Thermal magnetization of the spin-½ Heisenberg antiferromagnet in a field on the triangular lattice at T = 16

The infinite triangular lattice has a site at each integer (x,y). Bonds join sites that differ by (1,0), (0,1) or (1,−1). Each site has Pauli matrices σ = (X, Y, Z), and H is the sum of σᵢ·σⱼ over bonds and −Zᵢ over sites. Bound ⟨Z₁⟩, where spin 1 is on the site at (0,0), in any equilibrium state at temperature T = 16 that has all of H's symmetries.

Bounds are rounded outwards (lower ones down, upper ones up), unless marked "about". Gaps come from the printed numbers.

In equilibrium no local operator a can lower the free energy, which gives the energy–entropy balance ⟨a†[H,a]⟩/T ≥ ⟨a†a⟩ ln(⟨a†a⟩/⟨aa†⟩). The right side is convex, and so at least its tangent (1 + t)⟨a†a⟩ − c⟨aa†⟩ whenever c ≥ eᵗ.

Number the nearby sites 2 = (1,0), 3 = (−1,0), 4 = (0,1), 5 = (0,−1), 6 = (1,−1), 7 = (−1,1), 8 = (2,0), 9 = (1,1), 10 = (2,−1). Then [H, X₁] = −2iZ₁Y₂ − 2iZ₁Y₃ + 2iY₁Z₂ + 2iY₁Z₃ − 2iZ₁Y₄ − 2iZ₁Y₅ + 2iY₁Z₄ + 2iY₁Z₅ − 2iZ₁Y₆ − 2iZ₁Y₇ + 2iY₁Z₆ + 2iY₁Z₇ − 2iY₁ and [H, Z₁] = −2iY₁X₂ − 2iY₁X₃ + 2iX₁Y₂ + 2iX₁Y₃ − 2iY₁X₄ − 2iY₁X₅ + 2iX₁Y₄ + 2iX₁Y₅ − 2iY₁X₆ − 2iY₁X₇ + 2iX₁Y₆ + 2iX₁Y₇, and so on. Symmetry, with complex conjugation, reduces the averages needed below to m₁ = ⟨Z₁⟩, m₂ = ⟨X₁X₂⟩ and m₃ = ⟨Z₁Z₂⟩. Each inequality is scaled to whole numbers.

For a lower bound:
a = X₂ + iY₂ has ⟨a†a⟩ = 2 − 2m₁, ⟨aa†⟩ = 2 + 2m₁ and ⟨a†[H,a]⟩ = −4 + 28m₁ − 24m₂ − 24m₃, and with t = 1/4, c = 9/7 gives −5 + 191m₁ − 42m₂ − 42m₃ ≥ 0.
The positive operator (1 + Z₂Z₄)(1 + Z₁Z₄) gives 1 + 3m₃ ≥ 0.
The positive operator (1 + X₂X₄)(1 + X₁X₄) gives 1 + 3m₂ ≥ 0.
Added with weights 1, 14, 14, these make 23 + 191m₁ ≥ 0. So m₁ ≥ −23/191, about −0.120.

For an upper bound:
a = X₂ − iY₂ has ⟨a†a⟩ = 2 + 2m₁, ⟨aa†⟩ = 2 − 2m₁ and ⟨a†[H,a]⟩ = 4 − 20m₁ − 24m₂ − 24m₃, and with t = 1/2, c = 5/3 gives 7 − 91m₁ − 18m₂ − 18m₃ ≥ 0.
The positive operator (1 + Z₂Z₄)(1 + Z₁Z₄) gives 1 + 3m₃ ≥ 0.
The positive operator (1 + X₂X₄)(1 + X₁X₄) gives 1 + 3m₂ ≥ 0.
Added with weights 1, 6, 6, these make 19 − 91m₁ ≥ 0. So m₁ ≤ 19/91, about 0.209.

Imposing this for every a on k connected sites, at 12 equally spaced t up to ±0.55, with stationarity and positive density matrices on k + 1 sites, is a semidefinite program. Gaps are relative to the last interval's midpoint, 0.0435.
k | shapes of k sites | unknown averages | m₁ ≥ | m₁ ≤ | gap | time
1 | 1 | 3 | −0.244 | 0.294 | 1237% | 0.05 s
2 | 1 | 15 | −0.008 | 0.091 | 228% | 0.1 s
3 | 3 | 98 | 0.014 | 0.073 | 136% | 5 s

At k = 3, the range is [−1.000, 1.000] without the balance inequalities, [0.008, 0.100] with only the negative t, [0.014, 0.073] with only the positive t, and [0.013, 0.073] with four t up to ±0.45. Leaving out stationarity changes neither end by as much as 0.001. At other temperatures, with the t spaced to suit, it is [0.012, 0.017] at T = 64, [0.018, 0.035] at T = 32, [−0.027, 0.154] at T = 8 and [−0.114, 0.269] at T = 4.